Proving Temple's hypothesis for ¹Σg⁺, ³Σu⁺, ¹Σu⁺ and ³Πu in Li₂⁴⁺ at R = 0.8 bohr

Two electrons move in the continuum around fixed nuclei: Li(1) and Li(2) are a distance R apart, where R = 0.8. In atomic units Ĥ = h₁ + h₂ + 1/r₁₂, with h = −∇²/2 − 3/r_Li(1) − 3/r_Li(2). Energies omit the nuclear repulsion, 9/0.8 = 11.25. The point group is D∞h, of whose rotations about the z axis only multiples of 45° are used to sort the states. In each of the sectors ¹Σg⁺ (totally symmetric), ³Σu⁺ (transforming like z), ¹Σu⁺ and ³Πu (transforming like x), the levels are E₀ ≤ E₁ ≤ …, with each multiplet counted once. How much repulsion must a bound on E₁ keep for Temple's inequality to bound E₀?

Bounds are rounded outwards (lower ones and ρ down, upper ones up). Gaps and widths come from the printed numbers, and the gaps are rounded up.

For a normalized ψ of K symmetrized correlated Gaussians, λ = ⟨Ĥ⟩ is an upper bound and r = (Ĥ − λ)ψ is the residual. If λ < ρ ≤ E₁, then (Ĥ − E₀)(Ĥ − ρ) ≥ 0, which gives Temple's E₀ ≥ λ − ‖r‖²/(ρ − λ). Even with half its kinetic energy, h is certified to stay above −13.6. So with T the electrons' kinetic energy and any s > 0, Ĥ + c ≥ (T + s)/2 for c = 27.2 + s/2. Dividing the product by Ĥ + c discounts the residual's short wavelengths, and gives the weighted bound E₀ ≥ λ − μ(ρ + c)/(ρ − λ) for a certified μ ≥ 2⟨r|(T + s)⁻¹|r⟩. Both norms are rounded up far enough to cover the rounding of λ.

The states of h below −0.87 are counted by the eigenvalues above 1 of its Birman–Schwinger kernel. Expanding that in 1300 Sturmians, with a bound on the rest, shows that eigenvalue number 31 is at most 0.946, so there are only 30: 6×σg + 4×σu + 4×πu + 2×πg + 2×δg + δu + φu. Gaussian orbitals |i⟩ approximate those, and 2×σg + σu + πg + δg + πu more, marked °, allow for correlation. Bounds on their residuals prove h ≥ Σ eᵢ|i⟩⟨i| − 0.87(1 − P), where P projects on all 39. These are the main ones used below, with their radius about the centre of charge and their e:

orbital | √⟨r²⟩ | e
1σg | 0.567 | −9.120
1σu | 0.742 | −6.198
1πu | 1.12 | −3.700
2σg | 1.57 | −3.081
2σu | 2.0 | −2.303
3σg | 1.7 | −2.188
2πu | 2.6 | −1.759
4σg | 3.1 | −1.541
3σu | 3.7 | −1.234
4σu | 3.1 | −1.147
2πg | 3.7 | −1.145
3πu | 3.1 | −1.141
4πu | 4.5 | −1.022
6σg | 5.2 | −0.922
7σg° | 1.6 | −0.235
5σu° | 1.6 | −0.198
3πg° | 1.7 | −0.197
5πu° | 2.0 | −0.045
8σg° | 2.0 | 0.287

Without repulsion a configuration has its bare energy, the sum of its e. A state with an electron outside P is only known to lie above −9.120 − 0.87 = −9.990, a ceiling on every bound from these orbitals. Bazley's projection restores part of the repulsion: by Cauchy–Schwarz, 1/r₁₂ is at least the operator that is (Q r₁₂ Q)⁻¹ on a set Q of configurations and 0 elsewhere, so that replacement lowers every level. A bound is set either by an eigenvalue of the matrix inside Q or by something left outside. Q starts from the lowest two configurations. Each later step adds the lowest one outside if that holds the bound down, and otherwise the one that gains most at that step. The first few give a certificate: with their bare energies D on a diagonal and a rounded matrix M ≥ Q r₁₂ Q, completing squares in D + M⁻¹ − x leaves as many negative ones as there are eigenvalues below x. That is done with the exact M⁻¹ and shown rounded, without terms under 0.0005, and rounding M and x can leave it a little below the table's row for the same configurations. The conclusions use each table's last row, and not these short certificates. Each table also shows how far below λ the two bounds on E₀ fall with that ρ, rounded up.

¹Σg⁺ has 8·9/2 (σg⊗σg) + 5·6/2 (σu⊗σu) + 5·6/2 (πu⊗πu) + 3·4/2 (πg⊗πg) + 3·4/2 (δg⊗δg) + 1·2/2 (δu⊗δu) + 1·2/2 (φu⊗φu) = 80 configurations. With K = 128 (15 s), λ = −16.54010983, ‖r‖² = 0.469, s = 5, c = 29.7 and μ = 2.30×10⁻⁶.

added to Q | its bare energy | ρ set by | ρ | ρ − λ | Temple gap | weighted gap
nothing |  | (1σu)² | −12.396 | 4.14410983 | 0.114 | 0.00000961
(1σg)² | −9.120 − 9.120 = −18.240 | (1σu)² | −12.396 | 4.14410983 | 0.114 | 0.00000961
(1σu)² | −6.198 − 6.198 = −12.396 | 1σg 2σg | −12.201 | 4.33910983 | 0.109 | 0.00000928
1σg 2σg | −9.120 − 3.081 = −12.201 | Q's matrix | −11.529 | 5.01110983 | 0.0936 | 0.00000835
1σg 4σg | −9.120 − 1.541 = −10.661 | Q's matrix | −11.508 | 5.03210983 | 0.0933 | 0.00000832
1σg 8σg° | −9.120 + 0.287 = −8.833 | Q's matrix | −11.485 | 5.05510983 | 0.0928 | 0.00000829
1σg 6σg | −9.120 − 0.922 = −10.042 | Q's matrix | −11.468 | 5.07210983 | 0.0925 | 0.00000827
all 80 |  | Q's matrix | −11.418 | 5.12210983 | 0.0916 | 0.00000821

Dropping the repulsion already gives ρ > λ. For the first three, with x = −11.531:

rows of M | rows of M⁻¹, to four decimals | diagonal of D + M⁻¹ − x
0.731  −0.184  −0.181 | 1.4763  0.2748  0.1582 | −5.2327
−0.184  0.940  0.084 | 0.2748  1.1202  −0.0287 | 0.2552
−0.181  0.084  1.543 | 0.1582  −0.0287  0.6682 | −0.0018

The quadratic form is about −5.233(v₁ − 0.053v₂ − 0.030v₃)² + 0.270(v₂ − 0.076v₃)² + 0.0014v₃². Outside Q nothing is below 1σg 3σg at −11.308, so E₁ ≥ −11.531, against the table's −11.529.

³Σu⁺ has 8·5 (σg⊗σu) + 5·3 (πu⊗πg) + 3·1 (δg⊗δu) = 58 configurations. With K = 128 (13 s), λ = −14.2311447, ‖r‖² = 0.485, s = 5, c = 29.7 and μ = 2.49×10⁻⁶.

added to Q | its bare energy | ρ set by | ρ | ρ − λ | Temple gap | weighted gap
nothing |  | 1σg 2σu | −11.423 | 2.8081447 | 0.173 | 0.0000163
1σg 1σu | −9.120 − 6.198 = −15.318 | 1σg 2σu | −11.423 | 2.8081447 | 0.173 | 0.0000163
1σg 2σu | −9.120 − 2.303 = −11.423 | Q's matrix | −10.897 | 3.3341447 | 0.146 | 0.0000141
1σg 3σu | −9.120 − 1.234 = −10.354 | Q's matrix | −10.883 | 3.3481447 | 0.145 | 0.0000140
1σg 5σu° | −9.120 − 0.198 = −9.318 | Q's matrix | −10.861 | 3.3701447 | 0.144 | 0.0000140
1σu 7σg° | −6.198 − 0.235 = −6.433 | Q's matrix | −10.857 | 3.3741447 | 0.144 | 0.0000140
1σu 2σg | −6.198 − 3.081 = −9.279 | Q's matrix | −10.854 | 3.3771447 | 0.144 | 0.0000139
all 58 |  | Q's matrix | −10.846 | 3.3851447 | 0.144 | 0.0000139

Dropping the repulsion already gives ρ > λ. For the first three, with x = −10.883:

rows of M | rows of M⁻¹, to four decimals | diagonal of D + M⁻¹ − x
1.033  −0.156  −0.066 | 0.9832  0.0876  0.0307 | −3.4518
−0.156  1.930  −0.510 | 0.0876  0.5463  0.0796 | 0.0063
−0.066  −0.510  3.572 | 0.0307  0.0796  0.2919 | 0.8209

The quadratic form is about −3.452(v₁ − 0.025v₂ − 0.009v₃)² + 0.821(v₃ + 0.098v₂)² + 0.0006v₂². Outside Q nothing is below 1σg 4σu at −10.267, so E₁ ≥ −10.883.

¹Σu⁺ has 8·5 (σg⊗σu) + 5·3 (πu⊗πg) + 3·1 (δg⊗δu) = 58 configurations. With K = 256 (47 s), λ = −13.40811926, ‖r‖² = 0.341, s = 5, c = 29.7 and μ = 9.17×10⁻⁷.

added to Q | its bare energy | ρ set by | ρ | ρ − λ | Temple gap | weighted gap
nothing |  | 1σg 2σu | −11.423 | 1.98511926 | 0.172 | 0.00000845
1σg 1σu | −9.120 − 6.198 = −15.318 | 1σg 2σu | −11.423 | 1.98511926 | 0.172 | 0.00000845
1σg 2σu | −9.120 − 2.303 = −11.423 | Q's matrix | −10.878 | 2.53011926 | 0.135 | 0.00000683
1σg 5σu° | −9.120 − 0.198 = −9.318 | Q's matrix | −10.858 | 2.55011926 | 0.134 | 0.00000678
1σg 3σu | −9.120 − 1.234 = −10.354 | Q's matrix | −10.830 | 2.57811926 | 0.133 | 0.00000672
1σu 2σg | −6.198 − 3.081 = −9.279 | Q's matrix | −10.818 | 2.59011926 | 0.132 | 0.00000669
1σu 7σg° | −6.198 − 0.235 = −6.433 | Q's matrix | −10.815 | 2.59311926 | 0.132 | 0.00000668
all 58 |  | Q's matrix | −10.799 | 2.60911926 | 0.131 | 0.00000665

Dropping the repulsion already gives ρ > λ. For the first three, with x = −10.859:

rows of M | rows of M⁻¹, to four decimals | diagonal of D + M⁻¹ − x
0.664  −0.194  −0.137 | 1.6066  0.1948  0.2114 | −2.8524
−0.194  1.920  −0.295 | 0.1948  0.5631  0.1468 | −0.0009
−0.137  −0.295  1.313 | 0.2114  0.1468  0.8167 | 2.3577

The quadratic form is about −2.852(v₁ − 0.068v₂ − 0.074v₃)² + 2.373(v₃ + 0.068v₂)² + 0.0014v₂². Outside Q nothing is below 1σg 3σu at −10.354, so E₁ ≥ −10.859, against the table's −10.858.

³Πu has 8·5 (σg⊗πu) + 5·3 (σu⊗πg) + 5·3 (πu⊗δg) + 3·1 (πg⊗δu) + 3·1 (δg⊗φu) = 76 configurations. With K = 256 (75 s), λ = −11.8987794, ‖r‖² = 0.223, s = 5, c = 29.7 and μ = 2.26×10⁻⁶. This ψ also reaches ³Φu, which Bazley's bound puts above −9.990.

added to Q | its bare energy | ρ set by | ρ | ρ − λ | Temple gap | weighted gap
nothing |  | 1σg 2πu | −10.879 | 1.0197794 | 0.219 | 0.0000418
1σg 1πu | −9.120 − 3.700 = −12.820 | 1σg 2πu | −10.879 | 1.0197794 | 0.219 | 0.0000418
1σg 2πu | −9.120 − 1.759 = −10.879 | Q's matrix | −10.453 | 1.4457794 | 0.155 | 0.0000301
1σg 4πu | −9.120 − 1.022 = −10.142 | Q's matrix | −10.440 | 1.4587794 | 0.153 | 0.0000299
1σg 5πu° | −9.120 − 0.045 = −9.165 | Q's matrix | −10.420 | 1.4787794 | 0.151 | 0.0000295
1σu 3πg° | −6.198 − 0.197 = −6.395 | Q's matrix | −10.418 | 1.4807794 | 0.151 | 0.0000295
1σu 2πg | −6.198 − 1.145 = −7.343 | Q's matrix | −10.417 | 1.4817794 | 0.151 | 0.0000295
all 76 |  | Q's matrix | −10.408 | 1.4907794 | 0.150 | 0.0000293

Dropping the repulsion already gives ρ > λ. For the first three, with x = −10.441:

rows of M | rows of M⁻¹, to four decimals | diagonal of D + M⁻¹ − x
1.225  −0.297  −0.115 | 0.8478  0.1139  0.0410 | −1.5312
−0.297  2.455  −0.681 | 0.1139  0.4415  0.0735 | 0.0035
−0.115  −0.681  4.271 | 0.0410  0.0735  0.2470 | 0.5460

The quadratic form is about −1.531(v₁ − 0.074v₂ − 0.027v₃)² + 0.547(v₃ + 0.140v₂)² + 0.0013v₂². Outside Q nothing is below 1σg 3πu at −10.261, so E₁ ≥ −10.441, against the table's −10.440.

Below, E₀ is enclosed by λ and the smallest gap. Separate Ritz calculations bound E₁ from above. The width of E₀'s enclosure is given relative to the ionization energy (the ion's ground energy, from a separate trial function, less this level's upper bound: −9.119 + 16.540 = 7.421 for ¹Σg⁺, −9.119 + 14.231 = 5.112 for ³Σu⁺, −9.119 + 13.408 = 4.289 for ¹Σu⁺, −9.119 + 11.898 = 2.779 for ³Πu).

sector | leading configurations of E₀ → E₁ (uncertified) | E₀ | width | E₁ | E₁ − E₀
¹Σg⁺ | (1σg)² (98%) → 1σg 2σg (95%) | [−16.54011804, −16.54010983] | 0.00011% | [−11.418, −11.389] | [5.122, 5.152]
³Σu⁺ | 1σg 1σu (over 99%) → 1σg 2σu (97%) | [−14.2311586, −14.2311447] | 0.00027% | [−10.846, −10.834] | [3.385, 3.398]
¹Σu⁺ | 1σg 1σu (97%) → 1σg 2σu (92%) | [−13.40812591, −13.40811926] | 0.00016% | [−10.799, −10.753] | [2.609, 2.656]
³Πu | 1σg 1πu (98%) → 1σg 2πu (93%) | [−11.8988087, −11.8987794] | 0.0011% | [−10.408, −10.393] | [1.490, 1.506]

The second Ritz value of ψ's Gaussians, −11.311 in ¹Σg⁺, −10.774 in ³Σu⁺ and −10.750 in ¹Σu⁺, is above E₁ and would be a false ρ. The lowest triplet is ³Σu⁺, as the same methods give ³Πu ≥ −11.8988087, ³Σg⁺ ≥ −11.501, ³Πg ≥ −10.571 and at least −10.461 in every other sector.